³⁵Cl in the d3/2–f7/2 shell model with a contact force, spin 5/2

³⁵Cl is modelled as one proton and two neutrons outside an inert ³²S core, in the finite basis of the orbits 0d3/2 and 0f7/2 at ε = 0 and 2.9 MeV. They interact only through the contact force −C b³ δ(r₁ − r₂), for oscillator orbitals of length b, with C = 80 MeV for pairs of isospin 0 and 50 MeV for isospin 1. Bound E, the lowest of the 14 levels with spin I = 5/2 and either parity.

Bounds are rounded outwards (lower ones down, upper ones up). Gaps come from the printed numbers.

Diagonal elements of the interaction V, in MeV:
d3/2–d3/2, J = 0…3: −1.67, −1.60, −0.33, −1.60
d3/2–f7/2, J = 2…5: −3.59, −1.20, −0.80, −1.52 (T = 0) and 0, −0.25, 0, −0.79 (T = 1)
f7/2–f7/2, J = 0…7: −2.43, −2.04, −0.58, −0.96, −0.28, −0.91, −0.14, −1.59
Between J = 0 pairs in d3/2, f7/2, V ≈ [−1.67, −1.85; −1.85, −2.43].

Average over all determinants of protons (d3/2)¹, neutrons (d3/2)². Pair counts times means of the unrounded V, isospin 0 then 1, are 1.25·(−1.600) + 1.75·(−0.556) for d3/2–d3/2. With Σε = 0, this centroid, taken without regard to spin, is −2.97.

H is the sum over 3 pairs of V + (ε₁ + ε₂)/2, whose lowest eigenvalues, with their (J, T), are at least −2.737 (0⁺, 1), −2.269 (1⁺, 0), −2.142 (2⁻, 0) and −1.668 (3⁺, 0). So E ≥ 3·(−2.737) ≥ −8.22.

Minimizing ⟨H⟩ over two-body density matrices that obey necessary conditions gives a lower bound. Coupled to good angular momentum, the matrix has 24 entries, with ⟨I²⟩ = 35/4 (which fixes the spin only on average) and ⟨T²⟩ ≥ 3/4. D, Q and G require ⟨O†O⟩ ≥ 0 for O = aa, a†a† and a†a, and T1 and T2 require ⟨O†O + OO†⟩ ≥ 0 for a†a†a† and a†a†a, in blocks labelled by the rank, parity and isospin of O. Where a row's optimum clearly violates a block not yet imposed, one is named.
conditions | blocks, largest size | E ≥ | gap | violated eigenvalue | time
D | 16, 2 | −6.06 | 72% | G(3⁻, 0): −0.012 | 10 ms
DQ | 32, 2 | −6.06 | 72% | G(3⁻, 0): −0.012 | 20 ms
DG | 40, 2 | −5.95 | 69% | T2(3/2⁺, 1/2): −0.091 | 30 ms
DQG | 56, 2 | −5.95 | 69% | T2(3/2⁺, 1/2): −0.091 | 30 ms
+T1 | 89, 7 | −5.95 | 69% | T2(3/2⁺, 1/2): −0.091 | 80 ms
+T2 | 128, 20 | −5.69 | 63% | – | 0.2 s
From above, diagonalization in the better parity sector (34 states, 10 ms) gives −3.22. So −5.69 ≤ E ≤ −3.22 MeV, with the lower bound from the +T2 row, whose own certificate isn't printed. Gaps to that upper bound are shares of 3.94 MeV, the depth of V's lowest eigenvalue.

In the trial state, the DQG certificate's squares make up its gap of 2.73 MeV (D 82%, G 18%). Of its 24 G blocks, this matters most. Listed, from unrounded values, are the lowest eigenvalue at the DQ optimum, the MeV lost if the block is dropped, its squares' value in the trial state, and the main transitions in its leading square.
block | eigenvalue | loss | value | transitions
(3⁻, 0) | −0.01 | 0.062 | 0.46 | 91% f7/2→d3/2, 9% d3/2→f7/2

The orbits' occupations (uncertified), and the number of pairs in the fullest J = 0 isotriplet:
optimum | d3/2 | f7/2 | pairs
DQ | 2.57 | 0.43 | 1.50
DQG | 2.53 | 0.47 | 1.50
+T1 | 2.53 | 0.47 | 1.50
+T2 | 2.47 | 0.53 | 1.41
diagonalization | 2.89 | 0.11 | 0

With ⟨H⟩ ≤ −3.22 added, the last rung proves that the lowest state has, on average, 1.03 to 3.00 nucleons in d3/2 and 0.00 to 1.97 in f7/2.